Forces and potentials from energy bounds for ¹Σg⁺, ³Σu⁺ and ¹Σu⁺ in LiH₂³⁺ (line, R = 0.8 bohr)

Two electrons move in the continuum around fixed nuclei: H(1), Li and H(2) lie on a line in that order, with spacing R, where R = 0.8. In atomic units Ĥ = h₁ + h₂ + 1/r₁₂, with h = −∇²/2 − 1/r_H(1) − 3/r_Li − 1/r_H(2). Energies omit the nuclear repulsion, 2·3/0.8 + 1/1.6 = 8.125. The point group is D∞h, of whose rotations about the z axis only multiples of 45° are used to sort the states. In each of the sectors ¹Σg⁺ (totally symmetric), ³Σu⁺ (transforming like z) and ¹Σu⁺, the levels are E₀ ≤ E₁ ≤ …, with each multiplet counted once. What does an enclosure of E₀ prove about the exact state?

Bounds are rounded outwards (lower ones and ρ down, upper ones up), and the factor 2λ + 2c − s is rounded up. Relative widths come from the printed numbers.

Certified lower bounds on the levels of h include −6.972 (1σg), −3.295 (1σu), −2.494 (2σg), −1.537 (3σg), −1.388 (2σu) and −0.801 (3σu). Their sums bound the levels of Ĥ, as the repulsion is positive. Bazley's projection, 1/r₁₂ ≥ (Q r₁₂ Q)⁻¹ with Q spanned by the pairs of 44 orbitals, restores part of it:

sector | some low configurations without repulsion | Bazley's E₀ ≥ | Bazley's E₁ ≥
¹Σg⁺ | (1σg)² −13.944, 1σg 2σg −9.466, 1σg 3σg −8.509 | −12.255 | −8.625
³Σu⁺ | 1σg 1σu −10.267, 1σg 2σu −8.360, 1σg 3σu −7.773 | −9.382 | −7.928
¹Σu⁺ | 1σg 1σu −10.267, 1σg 2σu −8.360, 1σg 3σu −7.773 | −9.199 | −7.898

A normalized ψ of K correlated Gaussians has λ = ⟨Ĥ⟩ and r = (Ĥ − λ)ψ. Even with half its kinetic energy, h is certified to stay above −11.8. So with T the electrons' kinetic energy and any s > 0, Ĥ + c ≥ (T + s)/2 for c = 23.6 + s/2. Given ρ ≤ E₁ and μ ≥ ⟨r|(Ĥ + c)⁻¹|r⟩, the weighted Temple inequality bounds λ − E₀ by ε = μ(ρ + c)/(ρ − λ). Where Bazley's bound on E₀ is closer, ε is the distance to that. The part χ of ψ orthogonal to the exact state lies above ρ and has ⟨χ|Ĥ − E₀|χ⟩ ≤ ε, so ‖χ‖² ≤ b = ε/(ρ − λ) and ⟨χ|T|χ⟩ ≤ τ = 2ε + (2λ + 2c − s)b. By hydrogen's inequality ⟨χ|1/r|χ⟩ ≤ ‖χ‖‖∇χ‖, its 1/r₁₂ is at most √(bτ), and its Σ1/r over both electrons twice that. For an operator A ≥ 0, √⟨A⟩ obeys the triangle inequality, so the exact mean lies between the two values (√⟨ψ|A|ψ⟩ ± √⟨χ|A|χ⟩)², once the larger is divided by 1 − b. Each step is rounded outwards, with μ covering the rounding of λ, and each ± has one more unit in its last digit for the rounding of the root before it.

¹Σg⁺ has ρ = −8.625, s = 5 and c = 26.1. Some smaller bases give:

K | λ | μ | ε | b | τ | √(T in ψ) ± √τ | exact T
16 | −12.1532 | 0.00536 | 0.0266 | 0.00754 | 0.226 | 2.811 ± 0.477 | [5.4, 10.9]
32 | −12.15500 | 0.000511 | 0.00253 | 0.000717 | 0.0215 | 2.811 ± 0.148 | [7.0, 8.8]
64 | −12.155182 | 3.74×10⁻⁵ | 0.000186 | 5.27×10⁻⁵ | 0.00158 | 2.8111 ± 0.0399 | [7.67, 8.13]

At K = 128 (24 s), λ = −12.1551941 and μ = 2.29×10⁻⁶. Rounding up, ε = 0.0000114, b = 0.0000114/3.5301941 = 3.23×10⁻⁶, τ = 2·0.0000114 + 22.89·3.23×10⁻⁶ = 9.68×10⁻⁵ and √(bτ) = 1.77×10⁻⁵.

A | mean in ψ | its root ± √(bound in χ) | exact mean | relative width
T | 7.902395 | 2.81112 ± 0.00985 | [7.84, 7.96] | 1.5%
1/r₁₂ | 1.655383 | 1.28662 ± 0.00422 | [1.644, 1.667] | 1.4%
Σ1/r_H(1) | 2.500013 | 1.58114 ± 0.00596 | [2.481, 2.519] | 1.5%
Σ1/r_Li | 5.570982 | 2.36029 ± 0.00596 | [5.542, 5.600] | 1.0%

³Σu⁺ has ρ = −7.928, s = 5 and c = 26.1. Some smaller bases give:

K | λ | μ | ε | b | τ | √(T in ψ) ± √τ | exact T
32 | −9.3728 | 0.000894 | 0.0092 | 0.00637 | 0.200 | 2.600 ± 0.449 | [4.6, 9.4]
64 | −9.373156 | 6.17×10⁻⁵ | 0.000776 | 0.000537 | 0.0169 | 2.600 ± 0.131 | [6.0, 7.5]
128 | −9.3731779 | 6.42×10⁻⁶ | 0.0000808 | 5.60×10⁻⁵ | 0.00176 | 2.6004 ± 0.0421 | [6.54, 6.99]

At K = 256 (88 s), λ = −9.3731799 and μ = 1.03×10⁻⁶. Rounding up, ε = 0.0000130, b = 0.0000130/1.4451799 = 9.00×10⁻⁶, τ = 2·0.0000130 + 28.46·9.00×10⁻⁶ = 0.000283 and √(bτ) = 5.05×10⁻⁵.

A | mean in ψ | its root ± √(bound in χ) | exact mean | relative width
T | 6.76232 | 2.6004 ± 0.0170 | [6.67, 6.86] | 2.8%
1/r₁₂ | 0.856195 | 0.92531 ± 0.00712 | [0.843, 0.870] | 3.2%
Σ1/r_H(1) | 2.48232 | 1.5755 ± 0.0102 | [2.450, 2.515] | 2.6%
Σ1/r_Li | 4.00902 | 2.0023 ± 0.0102 | [3.968, 4.051] | 2.1%

¹Σu⁺ has ρ = −7.898, s = 5 and c = 26.1. Some smaller bases give:

K | λ | μ | ε | b | τ | √(T in ψ) ± √τ | exact T
32 | −9.1615 | 0.00117 | 0.0169 | 0.0134 | 0.421 | 2.593 ± 0.650 | [3.7, 10.7]
64 | −9.16200 | 9.66×10⁻⁵ | 0.00140 | 0.00111 | 0.0349 | 2.593 ± 0.188 | [5.7, 7.8]
128 | −9.162036 | 7.36×10⁻⁶ | 0.000106 | 8.39×10⁻⁵ | 0.00264 | 2.5934 ± 0.0515 | [6.46, 7.00]

At K = 256 (83 s), λ = −9.1620388 and μ = 1.64×10⁻⁶. Rounding up, ε = 0.0000237, b = 0.0000237/1.2640388 = 1.88×10⁻⁵, τ = 2·0.0000237 + 28.88·1.88×10⁻⁵ = 0.000591 and √(bτ) = 0.000106.

A | mean in ψ | its root ± √(bound in χ) | exact mean | relative width
T | 6.72572 | 2.5934 ± 0.0245 | [6.59, 6.86] | 4.0%
1/r₁₂ | 0.99797 | 0.9990 ± 0.0104 | [0.977, 1.019] | 4.2%
Σ1/r_H(1) | 2.39214 | 1.5467 ± 0.0147 | [2.347, 2.439] | 3.8%
Σ1/r_Li | 4.03382 | 2.0084 ± 0.0147 | [3.97, 4.10] | 3.2%

The total energy E is E₀ ∈ [λ − ε, λ] plus the centres' own 8.125. The virial theorem gives the force on a uniform stretch, −R dE/dR = E + ⟨T⟩:

state | E | E + ⟨T⟩ | dE/dR | the frame tends to
¹Σg⁺ | [−4.0303, −4.0301] | [3.8097, 3.9299] | [−4.92, −4.76] | expand
³Σu⁺ | [−1.2482, −1.2481] | [5.4218, 5.6119] | [−7.02, −6.77] | expand
¹Σu⁺ | [−1.0371, −1.0370] | [5.5529, 5.8230] | [−7.28, −6.94] | expand

The exact means are ordered (with overlapping ones in braces) as follows.
T: {¹Σu⁺, ³Σu⁺} < ¹Σg⁺
1/r₁₂: ³Σu⁺ < ¹Σu⁺ < ¹Σg⁺
Σ1/r_H(1): ¹Σu⁺ < {³Σu⁺, ¹Σg⁺}
Σ1/r_Li: {³Σu⁺, ¹Σu⁺} < ¹Σg⁺